A few dressed operators in place of all of T1 and T2: 8 electrons in 6 orbitals of Cu(CN)₄⁻

Cu(CN)₄⁻, square planar at the metal. It lies in the xy plane. Bond lengths in Å: Cu–C2, Cu–C4, Cu–C6, Cu–C8 1.83; C8–N9 1.17. We keep 8 electrons in 6 localized RHF/6-31G orbitals, and freeze the other 74. Filled in the mean field: 1 = σ(Cu–C4), 2 = σ(Cu–C6), 3 = σ(Cu–C8), 4 = πx(C8–N9). Empty: 5 = dx²−y²(Cu) − sp(C2) − sp(C4) + sp(C6) + sp(C8), 6 = πx*(C8–N9).

H = Σ h_pq E_pq + ½ Σ (pq|rs)(E_pq E_rs − δ_qr E_ps), where E_pq = a_p†a_q + b_p†b_q, and a and b annihilate up and down electrons. Our bounds are for this finite model, defined by these rounded integrals, with h_pq = h_qp, (pq|rs) = (qp|rs) = (rs|pq) and all others zero. Repulsion integrals under 8 were replaced by their mean field. All energies are in millihartree.
h11 = −2744, h22 = −2532, h33 = −2948, h44 = −2253, h55 = −2412, h66 = −2018, h12 = 15, h13 = 15, h14 = 42, h15 = −92, h16 = 16, h23 = −125, h25 = 169, h34 = 27, h35 = 4, h36 = 33, h46 = −282, h56 = 28
(11|11) = 609, (11|22) = 303, (11|33) = 303, (11|44) = 192, (11|55) = 406, (11|66) = 212, (22|22) = 609, (22|33) = 242, (22|44) = 147, (22|55) = 406, (22|66) = 160, (33|33) = 609, (33|44) = 367, (33|55) = 406, (33|66) = 429, (44|44) = 518, (44|55) = 224, (44|66) = 519, (55|55) = 584, (55|66) = 254, (66|66) = 551
(12|12) = 9, (13|13) = 9, (15|15) = 78, (23|23) = 10, (25|25) = 78, (34|34) = 23, (35|35) = 78, (36|36) = 44, (46|46) = 157, (56|56) = 9
(11|15) = −64, (11|16) = 29, (11|23) = 20, (11|25) = −44, (11|34) = −14, (11|35) = −44, (11|36) = −17, (11|46) = 37, (11|56) = −18, (22|13) = −22, (22|15) = 44, (22|23) = 9, (22|25) = 64, (22|35) = −67, (22|46) = 25, (33|12) = −22, (33|14) = −8, (33|15) = 44, (33|16) = −9, (33|23) = 9, (33|25) = −67, (33|35) = 64, (33|46) = 117, (44|15) = 8, (44|16) = −17, (44|25) = −26, (44|35) = 61, (44|46) = −45, (55|12) = −40, (55|13) = −40, (55|15) = 95, (55|23) = 46, (55|25) = −95, (55|35) = −95, (55|46) = 54, (66|12) = −9, (66|13) = 8, (66|15) = 11, (66|16) = −18, (66|25) = −31, (66|35) = 76, (66|46) = −9
(12|15) = −19, (12|25) = 19, (12|35) = 12, (13|15) = −19, (13|25) = 12, (13|35) = 19, (14|46) = −9, (15|16) = −9, (15|23) = 16, (15|25) = −35, (15|35) = −35, (23|25) = −22, (23|35) = −22, (25|35) = 26, (25|46) = −10, (34|36) = 31, (34|45) = 8, (34|56) = 13, (35|46) = 27, (36|45) = 11, (36|56) = 18

Can we bound the energy E of the lowest singlet to within 0.3 with a few well-chosen sums of cubic operators? The variational 2-RDM (two-electron reduced density matrix) lower bound, or bootstrap, is a semidefinite program. Its unknowns are the one- and two-body moments (expectation values), and it minimizes ⟨H⟩ under conditions that the true state meets. The moments that it finds, the minimizer, need not be those of any state. They can be taken real, and averaged over spin rotations. We start with the sum rules ⟨N⟩ = 8, ⟨E_pq N⟩ = 8⟨E_pq⟩ and ⟨S²⟩ = 0, and with ⟨O†O⟩ ≥ 0 for every O that removes two electrons (the P condition), adds two (Q) or moves one (G). The three-index conditions T1 and T2 are large, so we impose them only on a few chosen operators, such as eigenvectors of their matrices at the current minimizer. Each can give a separate inequality, or a row of a small matrix, which covers their combinations too. At each step we try further conditions, shortlist them by their results, and from that list keep the cheapest that meets the target, or else the cheapest that gains at least half as much as the best.

For orbital 1, say, α1 = a1†a1, β1 = b1†b1, α1′ = 1 − α1, n1 = E11, m1 = 2 − n1, S1 is its spin, and d1 projects on double occupation. A configuration lists the number of electrons in each orbital. The upper bound comes from a trial state, here the lowest singlet eigenvector, at −12550.701. Its main configurations, with their weights rounded down, are 222200 94.0%, 222002 3.0%, 022220 0.49%, 220220 0.40%, 121220 0.38%, 112220 0.36%. Numbers are computed in floating point unless they are called proved. Proved bounds are rounded outwards. Unproved energies and gains can be off by 1 in their last digit, as we round them so that they add up. Working uses the printed numbers, an expectation value given without working uses the unrounded moments, and a 0 may be a small number rounded.

Step 1. P, Q and G give −12553.125, which leaves a gap of 2.424. We show a few of the moments, rounded, in units of 10⁻⁴. We mostly pick ones that differ a lot from the trial state's, or that a test below depends on.
moment | meaning | trial state | minimizer
m3m4 | holes in σ(Cu–C8) times holes in πx(C8–N9) | 39 | 119
m3n5 | holes in σ(Cu–C8) times electrons in orbital 5 | 323 | 436
m3n6 | holes in σ(Cu–C8) times electrons in πx*(C8–N9) | 66 | 172
m4n5 | holes in πx(C8–N9) times electrons in orbital 5 | 63 | 184
n5n6 | electrons in orbital 5 times electrons in πx*(C8–N9) | 64 | 254
E53² | a pair from σ(Cu–C8) to orbital 5 | −1286 | −1508
E63² | a pair from σ(Cu–C8) to πx*(C8–N9) | −497 | −865
Against the trial state, the minimizer changes the terms of H that move no electrons by +3.84. Among the others, it saves most on moving a pair from σ(Cu–C8) to orbital 5 (−1.73), then a pair from σ(Cu–C8) to πx*(C8–N9) (−1.62), then an electron from σ(Cu–C8) to orbital 5 (−0.84).
With K = n5 + n6 electrons excited, ⟨K(K − 1)⟩/⟨K⟩ would be 1 for double excitations alone. It is 1.04 in the trial state and 1.34 in the minimizer, whose excitations come in larger bunches.

Erdahl's T1 condition is ⟨O†O + OO†⟩ ≥ 0 for any sum O of products of three annihilators. The three-body terms cancel. T2 is like T1, but for products of a creator followed by two annihilators.
We count one eigenvector for each spin multiplet, and mark the quartets with a star. T1's lowest eigenvalues are −36, −30, −27, −24, −15, −14, −12, −5.8, −3.0, −1.8. T2's lowest eigenvalues are −57, −53, −50, −49, −46, −44, −42, −40, −37, −35*. The lowest eigenvector of T2 begins 0.28 a6†a6b3 + 0.27 a3†b3a3 − 0.27 a5†a5b3 − 0.25 b5†b5b3 + 0.24 a4†a4b3. These terms carry 34% of its weight, and on their own give ⟨O†O + OO†⟩ = 60, so the small terms are what makes it negative.

To find the numbered tests, we scan thousands of simple three-index inequalities at the minimizer, and pick a few that it breaks, favouring short ones with a large estimated gain.

(1) This tests the amplitude for moving a pair from σ(Cu–C8) to πx*(C8–N9) with the T2 operators u = b3†a4b6, v = b4†a4b5 and w = a6†a3a4, writing (u,v) for ⟨u†v + vu†⟩.
(u,u) = ⟨β3′α4β6 + β3α4′β6′⟩ = ⟨α4′ − β3′α4′ + β3′β6 − α4′β6⟩ = 337 − 34 + 40 − 330 = 13
(v,v) = ⟨α4β4′β5 + α4′β4β5′⟩ = ⟨α4′ − α4′β4′ − α4′β5 + β4′β5⟩ = 337 − 321 − 48 + 44 = 12
(w,w) = ⟨α3α4α6′ + α3′α4′α6⟩ = ⟨1 − α3′ − α4′ − α6 + α3′α4′ + α3′α6 + α4′α6⟩ = 10000 − 115 − 337 − 352 + 25 + 40 + 336 = 9597
(u,v) = ⟨−b4†b6†b5b3⟩ = 1
(u,w) = ⟨−a6†b6†b3a3⟩ = 432
(v,w) = ⟨−a6†b5†b4a3⟩ = 250
For O = 17u + 10v − w, (O,O) = 289(13) + 100(12) + 9597 + 340(1) − 34(432) − 20(250) = −4794, which is impossible. The trial state gives 3322. Mixing in 4794/8116 ≈ 59% of the trial state would repair it, so alone it can close at most that much of the gap.

T2′ extends T2 by letting each of its two squares add its own single annihilators, on any of the same orbitals, to O. Three sets in braces give the orbitals for each of O's three factors. Hastings's perturbative operators are [T, a_p] for empty p and [T†, a_p] for filled p, where T = ½ Σ (pi|qj) E_pi E_qj/(ε_i + ε_j − ε_p − ε_q), over filled i, j and empty p, q, has the double excitations of first-order perturbation theory, and ε is the diagonal of the Fock matrix.
A condition's cost is its number of Lagrange multipliers: one for an equation or inequality, and r(r + 1)/2 for each spin block with r rows, which makes 2034 for P, Q and G. Its gain is the rise in the bound when we add it and solve again.
To search for good orbitals for a type of condition, we estimate the gains of many choices, solve with up to three of the most promising, and list the best. Other candidates may just take the orbitals of a numbered test. In all we solve with 14 conditions, and list 12.
condition | cost | gain
lowest T1 eigenvector | 1 | 0.608
lowest T2 eigenvector | 1 | 0.613
(1) alone | 1 | 0.169
8 lowest T1 eigenvectors as separate inequalities | 8 | 0.786
8 lowest T2 eigenvectors as separate inequalities | 8 | 0.889
16 lowest T2 eigenvectors as separate inequalities | 16 | 0.950
8 lowest T1 eigenvectors as one matrix | 36 | 0.953
8 lowest T2 eigenvectors as one matrix | 36 | 0.974
12 lowest T1 eigenvectors as one matrix | 78 | 0.981
T1 on {3,4}{4,6}{3,5,6} | 130 | 0.807
T2′ on the commutators [H, a_p] | 171 | 0.000
T2′ on the perturbative operators | 171 | 0.161
We keep the lowest T2 eigenvector, and the gap falls to 1.811.

Step 2.
moment | meaning | trial state | minimizer
d6 | πx*(C8–N9) doubly occupied | 318 | 327
m3n6 | holes in σ(Cu–C8) times electrons in πx*(C8–N9) | 66 | 126
n5n6 | electrons in orbital 5 times electrons in πx*(C8–N9) | 64 | 134
S3·S6 | spin correlation of σ(Cu–C8) and πx*(C8–N9) | 4 | 13
E53² | a pair from σ(Cu–C8) to orbital 5 | −1286 | −1459

T1's lowest eigenvalues are −17, −17, −12, −12, −7.6, −7.1, −7.0, −1.9, −1.0, −0.9. T2's lowest eigenvalues are −35, −29, −24, −24, −22, −22, −21*, −20*, −20, −19. The lowest eigenvector of T2 begins 0.35 a3†a6b3 − 0.28 a1†a6b3 + 0.27 a3†a4b3 + 0.26 a6†b6a6 + 0.21 a1†b6a3. These terms carry 39% of its weight, and on their own give ⟨O†O + OO†⟩ = 28.

(2) This tests the amplitude for moving an electron from σ(Cu–C8) to orbital 5 with the T2 operators u = b6†a5a6, v = b3†a3a5 and w = b5†a3a5.
(u,u) = ⟨α5α6β6′ + α5′α6′β6⟩ = ⟨β6 + α5α6 − α5β6 − α6β6⟩ = 342 + 26 − 41 − 327 = 0
(v,v) = ⟨α3β3′α5 + α3′β3α5′⟩ = ⟨α3′ − α3′β3′ − α3′α5 + β3′α5⟩ = 107 − 68 − 98 + 87 = 28
(w,w) = ⟨α3α5β5′ + α3′α5′β5⟩ = ⟨α5 − α3′α5 + α3′β5 − α5β5⟩ = 272 − 98 + 87 − 239 = 22
(u,v) = ⟨a3†b6†b3a6⟩ = −9
(u,w) = ⟨a6†b5†b6a3⟩ = −7
(v,w) = ⟨b5†b3α3′ − b5†b3α5⟩ = 19 − 34 = −15
For O = 2u + v + w, (O,O) = 4(0) + 28 + 22 + 4(−9) + 4(−7) + 2(−15) = −44, which is impossible. The trial state gives 22.8.

Eigenvectors halfway to the trial state are taken at the mean of its moments and the minimizer's.
We solve with 12 conditions, and list 10.
condition | cost | gain
(2) with any coefficients | 6 | 0.049
8 lowest T1 eigenvectors as separate inequalities | 8 | 0.387
8 lowest T2 eigenvectors as separate inequalities | 8 | 0.536
16 lowest T2 eigenvectors as separate inequalities | 16 | 0.576
8 lowest T2 eigenvectors as one matrix | 24 | 0.570
7 lowest T1 eigenvectors halfway to the trial state as one matrix | 28 | 0.696
8 lowest T2 eigenvectors in one matrix with those kept | 31 | 0.585
8 lowest T1 eigenvectors as one matrix | 36 | 0.642
11 lowest T1 eigenvectors as one matrix | 66 | 0.698
T1 on {3,4}{4,6}{3,5,6} | 130 | 0.412
We keep the 8 lowest T2 eigenvectors as separate inequalities, and the gap falls to 1.275.

Step 3. The unit is now 10⁻⁵.
moment | meaning | trial state | minimizer
m4n6 | holes in πx(C8–N9) times electrons in πx*(C8–N9) | 12785 | 13029
n5n6 | electrons in orbital 5 times electrons in πx*(C8–N9) | 643 | 1228
S3·S4 | spin correlation of σ(Cu–C8) and πx(C8–N9) | −179 | −107
E53² | a pair from σ(Cu–C8) to orbital 5 | −12857 | −13869
E64m4 | an electron from πx(C8–N9) to πx*(C8–N9), times holes in πx(C8–N9) | −443 | −499

T1's lowest eigenvalues are −138, −112, −81, −68, −38, −20, −14, −3.1. T2's lowest eigenvalues are −225, −203, −167, −153, −145, −137, −135*, −127, −120*, −113. The lowest eigenvector of T2 begins 0.25 a5†a6b4 + 0.25 a3†b6a4 − 0.24 a3†a6b4 + 0.21 a3†a4b1 − 0.21 a3†a4b3. These terms carry 27% of its weight, and on their own give ⟨O†O + OO†⟩ = 62.

(3) This tests the amplitude for moving a pair from σ(Cu–C8) to πx(C8–N9) with the T1 operators u = a4b4a6, v = a4a6b6 and w = a3b3a6.
(u,u) = ⟨α4β4α6 + α4′β4′α6′⟩ = ⟨α6 + α4′β4′ − α4′α6 − β4′α6⟩ = 3396 + 3164 − 3296 − 3218 = 46
(v,v) = ⟨α4α6β6 + α4′α6′β6′⟩ = ⟨α4′ − α4′α6 − α4′β6 + α6β6⟩ = 3321 − 3296 − 3218 + 3238 = 45
(w,w) = ⟨α3β3α6 + α3′β3′α6′⟩ = ⟨α6 + α3′β3′ − α3′α6 − β3′α6⟩ = 3396 + 593 − 203 − 237 = 3549
(u,v) = ⟨b6†b4α4′ − b6†b4α6⟩ = −249 − (−235) = −14
(u,w) = ⟨a4†b4†b3a3⟩ = 484
(v,w) = ⟨−a4†b6†b3a3⟩ = −12
For O = 8u + 2v − w, (O,O) = 64(46) + 4(45) + 3549 + 32(−14) − 16(484) − 4(−12) = −1471, which is impossible. The trial state gives 1585.

We solve with 12 conditions, and list 11.
condition | cost | gain
lowest T1 eigenvector | 1 | 0.186
(3) with any coefficients | 6 | 0.013
8 lowest T1 eigenvectors as separate inequalities | 8 | 0.239
8 lowest T2 eigenvectors as separate inequalities | 8 | 0.282
5 lowest T1 eigenvectors halfway to the trial state as one matrix | 15 | 0.305
8 lowest T2 eigenvectors as one matrix | 29 | 0.412
8 lowest T2 eigenvectors halfway to the trial state as one matrix | 29 | 0.458
8 lowest T1 eigenvectors as one matrix | 36 | 0.343
T2 on {1,2,3,4,5}†{4}{6} | 70 | 0.042
8 lowest T2 eigenvectors in one matrix with those kept | 111 | 0.565
T2′ on the commutators [H, a_p] | 171 | 0.000
We keep the 5 lowest T1 eigenvectors halfway to the trial state as one matrix, and the gap falls to 0.970.

Step 4. The unit is now 10⁻⁴.
moment | meaning | trial state | minimizer
m4n5 | holes in πx(C8–N9) times electrons in orbital 5 | 63 | 152
m4n6 | holes in πx(C8–N9) times electrons in πx*(C8–N9) | 1279 | 1320
n5n6 | electrons in orbital 5 times electrons in πx*(C8–N9) | 64 | 174
E42² | a pair from σ(Cu–C6) to πx(C8–N9) | −2 | −11
E64² | a pair from πx(C8–N9) to πx*(C8–N9) | −3464 | −3497
Against the trial state, the minimizer changes the terms of H that move no electrons by +1.52. Among the others, it saves most on moving a pair from πx(C8–N9) to πx*(C8–N9) (−0.51), then a pair from σ(Cu–C8) to orbital 5 (−0.42), then a pair from σ(Cu–C4) to orbital 5 (−0.38).
⟨K(K − 1)⟩/⟨K⟩ is 1.23, against 1.04 in the trial state.

T1's lowest eigenvalues are −11, −11, −7.0, −4.0, −3.1, −2.0, −1.8, −0.7. T2's lowest eigenvalues are −23, −19, −19, −17, −15, −13*, −13, −13, −12, −11. The lowest eigenvector of T2 begins 0.62 a5†a6b5 − 0.33 a5†b6a5 + 0.31 a6†b6a6 + 0.29 b5†b6b5 − 0.20 b3†b5b4. These terms carry 71% of its weight, and on their own give ⟨O†O + OO†⟩ = 53.

(4) This tests the amplitude for moving a pair from σ(Cu–C8) to πx(C8–N9) with the T1 operators u = a4b4a6, v = a3b3a6 and w = a2b2a6.
(u,u) = ⟨α4β4α6 + α4′β4′α6′⟩ = ⟨α6 + α4′β4′ − α4′α6 − β4′α6⟩ = 344 + 318 − 333 − 327 = 2
(v,v) = ⟨α3β3α6 + α3′β3′α6′⟩ = ⟨α6 + α3′β3′ − α3′α6 − β3′α6⟩ = 344 + 54 − 22 − 24 = 352
(w,w) = ⟨α2β2α6 + α2′β2′α6′⟩ = ⟨α6 + α2′β2′ − α2′α6 − β2′α6⟩ = 344 + 40 − 13 − 12 = 359
(u,v) = ⟨a4†b4†b3a3⟩ = 43
(u,w) = ⟨a4†b4†b2a2⟩ = −5
(v,w) = ⟨a3†b3†b2a2⟩ = 42
For O = 18u − 2v + w, (O,O) = 324(2) + 4(352) + 359 − 72(43) + 36(−5) − 4(42) = −1029, which is impossible. The trial state gives 820. So alone it can close at most 1029/1849 ≈ 56% of the gap.

condition | cost | gain
lowest T1 eigenvector | 1 | 0.055
(4) alone | 1 | 0.009
8 lowest T1 eigenvectors as separate inequalities | 8 | 0.123
8 lowest T2 eigenvectors as separate inequalities | 8 | 0.204
8 lowest T2 eigenvectors as one matrix | 29 | 0.252
8 lowest T2 eigenvectors halfway to the trial state as one matrix | 29 | 0.369
8 lowest T1 eigenvectors as one matrix | 36 | 0.206
T2 on {2,3,5}†{4,6}{4,6} | 84 | 0.032
8 lowest T1 eigenvectors in one matrix with those kept | 91 | 0.267
8 lowest T2 eigenvectors in one matrix with those kept | 111 | 0.341
We keep the 8 lowest T2 eigenvectors as separate inequalities, and the gap falls to 0.766.

Step 5.
moment | meaning | trial state | minimizer
m4n5 | holes in πx(C8–N9) times electrons in orbital 5 | 63 | 85
m4n6 | holes in πx(C8–N9) times electrons in πx*(C8–N9) | 1279 | 1306
n5n6 | electrons in orbital 5 times electrons in πx*(C8–N9) | 64 | 98
E64² | a pair from πx(C8–N9) to πx*(C8–N9) | −3464 | −3491
E53n6 | an electron from σ(Cu–C8) to orbital 5, times electrons in πx*(C8–N9) | −44 | −62

T1's lowest eigenvalues are −8.0, −4.3, −3.3, −2.3, −1.2, −0.7, −0.5. T2's lowest eigenvalues are −11, −10, −8.8, −8.4, −7.7, −7.7*, −7.4, −7.0, −6.5, −6.2. The lowest eigenvector of T2 begins 0.39 a4†a6b4 + 0.31 b4†b6b4 − 0.28 b6†b6b4 + 0.27 a5†b5a4 + 0.25 a4†a5b4. These terms carry 46% of its weight, and on their own give ⟨O†O + OO†⟩ = 951.

(5) This tests the amplitude for moving a pair from σ(Cu–C8) to πx(C8–N9) with the T2 operators u = b3†a4a6, v = b5†a4a6 and w = b4†a3a6.
(u,u) = ⟨β3′α4α6 + β3α4′α6′⟩ = ⟨α4′ − β3′α4′ + β3′α6 − α4′α6⟩ = 333 − 18 + 20 − 330 = 5
(v,v) = ⟨α4β5′α6 + α4′β5α6′⟩ = ⟨α6 + α4′β5 − α4′α6 − β5α6⟩ = 343 + 24 − 330 − 32 = 5
(w,w) = ⟨α3β4′α6 + α3′β4α6′⟩ = ⟨α3′ − α3′β4′ − α3′α6 + β4′α6⟩ = 99 − 18 − 17 + 323 = 387
(u,v) = ⟨b5†b3α4′ − b5†b3α6⟩ = −16 − (−18) = 2
(u,w) = ⟨−a4†b4†b3a3⟩ = −45
(v,w) = ⟨−a3†b5†b4a4⟩ = 1
For O = 9u − 3v + w, (O,O) = 81(5) + 9(5) + 387 − 54(2) + 18(−45) − 6(1) = −87, which is impossible. The trial state gives 201.

condition | cost | gain
lowest T1 eigenvector | 1 | 0.048
lowest T2 eigenvector | 1 | 0.067
(5) with any coefficients | 6 | 0.002
7 lowest T1 eigenvectors as separate inequalities | 7 | 0.073
8 lowest T2 eigenvectors as separate inequalities | 8 | 0.103
7 lowest T1 eigenvectors as one matrix | 28 | 0.126
8 lowest T2 eigenvectors as one matrix | 29 | 0.152
7 lowest T1 eigenvectors in one matrix with those kept | 78 | 0.172
T1 on {3,4}{4,6}{3,5,6} | 130 | 0.064
8 lowest T2 eigenvectors in one matrix with those kept | 241 | 0.277
We keep the 8 lowest T2 eigenvectors as one matrix, and the gap falls to 0.614.

Step 6.
moment | meaning | trial state | minimizer
n5 | electrons in orbital 5 | 507 | 520
m4n6 | holes in πx(C8–N9) times electrons in πx*(C8–N9) | 1279 | 1285
n5n6 | electrons in orbital 5 times electrons in πx*(C8–N9) | 64 | 86
E43² | a pair from σ(Cu–C8) to πx(C8–N9) | 87 | 96
E52² | a pair from σ(Cu–C6) to orbital 5 | −1214 | −1252

T1's lowest eigenvalues are −4.3, −3.6, −2.9, −2.1, −1.6, −0.9, −0.7, −0.3. T2's lowest eigenvalues are −8.9, −7.6, −7.4, −6.3, −6.1, −5.6, −5.4*, −5.2, −5.0, −4.7*. The lowest eigenvector of T2 begins 0.33 a6†b6a6 − 0.31 b6†b6b4 + 0.23 a3†a6b4 + 0.22 a4†a6b4 + 0.22 b3†b6b4. These terms carry 35% of its weight, and on their own give ⟨O†O + OO†⟩ = 78.

(6) This tests the amplitude for moving a pair from σ(Cu–C8) to πx(C8–N9) with the T1 operators u = a4b4a6, v = b3a5a6 and w = a3b3a6.
(u,u) = ⟨α4β4α6 + α4′β4′α6′⟩ = ⟨α6 + α4′β4′ − α4′α6 − β4′α6⟩ = 338 + 312 − 325 − 318 = 7
(v,v) = ⟨β3α5α6 + β3′α5′α6′⟩ = ⟨β3′ − β3′α5 − β3′α6 + α5α6⟩ = 96 − 78 − 21 + 15 = 12
(w,w) = ⟨α3β3α6 + α3′β3′α6′⟩ = ⟨α6 + α3′β3′ − α3′α6 − β3′α6⟩ = 338 + 51 − 17 − 21 = 351
(u,v) = ⟨−a5†b3†b4a4⟩ = 0
(u,w) = ⟨a4†b4†b3a3⟩ = 48
(v,w) = ⟨a5†a3β3′ − a5†a3α6⟩ = 15 − (−12) = 27
For O = 6u + 2v − w, (O,O) = 36(7) + 4(12) + 351 + 24(0) − 12(48) − 4(27) = −33, which is impossible. The trial state gives 61. So alone it can close at most 33/94 ≈ 35% of the gap.

condition | cost | gain
(6) alone | 1 | 0.003
8 lowest T1 eigenvectors as separate inequalities | 8 | 0.049
8 lowest T2 eigenvectors as separate inequalities | 8 | 0.077
8 lowest T2 eigenvectors as one matrix | 29 | 0.102
8 lowest T2 eigenvectors halfway to the trial state as one matrix | 29 | 0.123
8 lowest T1 eigenvectors as one matrix | 36 | 0.075
8 lowest T1 eigenvectors in one matrix with those kept | 91 | 0.107
8 lowest T2 eigenvectors in one matrix with those kept | 421 | 0.234
We keep the 8 lowest T2 eigenvectors halfway to the trial state as one matrix, and the gap falls to 0.491.

We stop here, at our limit of six steps.

These six additions cost 90, and fall short of the target. Leaving out each addition in turn would lose 0.000, 0.059, 0.426, 0.109, 0.240 and 0.123. For comparison, P, Q and G would leave 0.567 with all of T1 at a cost of 2695, or 0.019 with all of T2′ at a cost of 30201.

For the conditions that we kept, the Lagrange multipliers write H as a constant plus terms with nonnegative expectation values (a sum-of-squares certificate, too long to print). Rounding them and the trial state, checking in exact arithmetic and rounding the result outwards proves −12551.192 ≤ E ≤ −12550.700.
Evaluating the certificate in the trial state shows where the remaining gap is, rounded so as to add up: 0.045 in P, 0.066 in Q, 0.133 in G, 0.038 in step 2's addition, 0.069 in step 3's addition, 0.063 in step 4's addition, 0.056 in step 5's addition and 0.021 in step 6's addition. The other condition has under 0.001.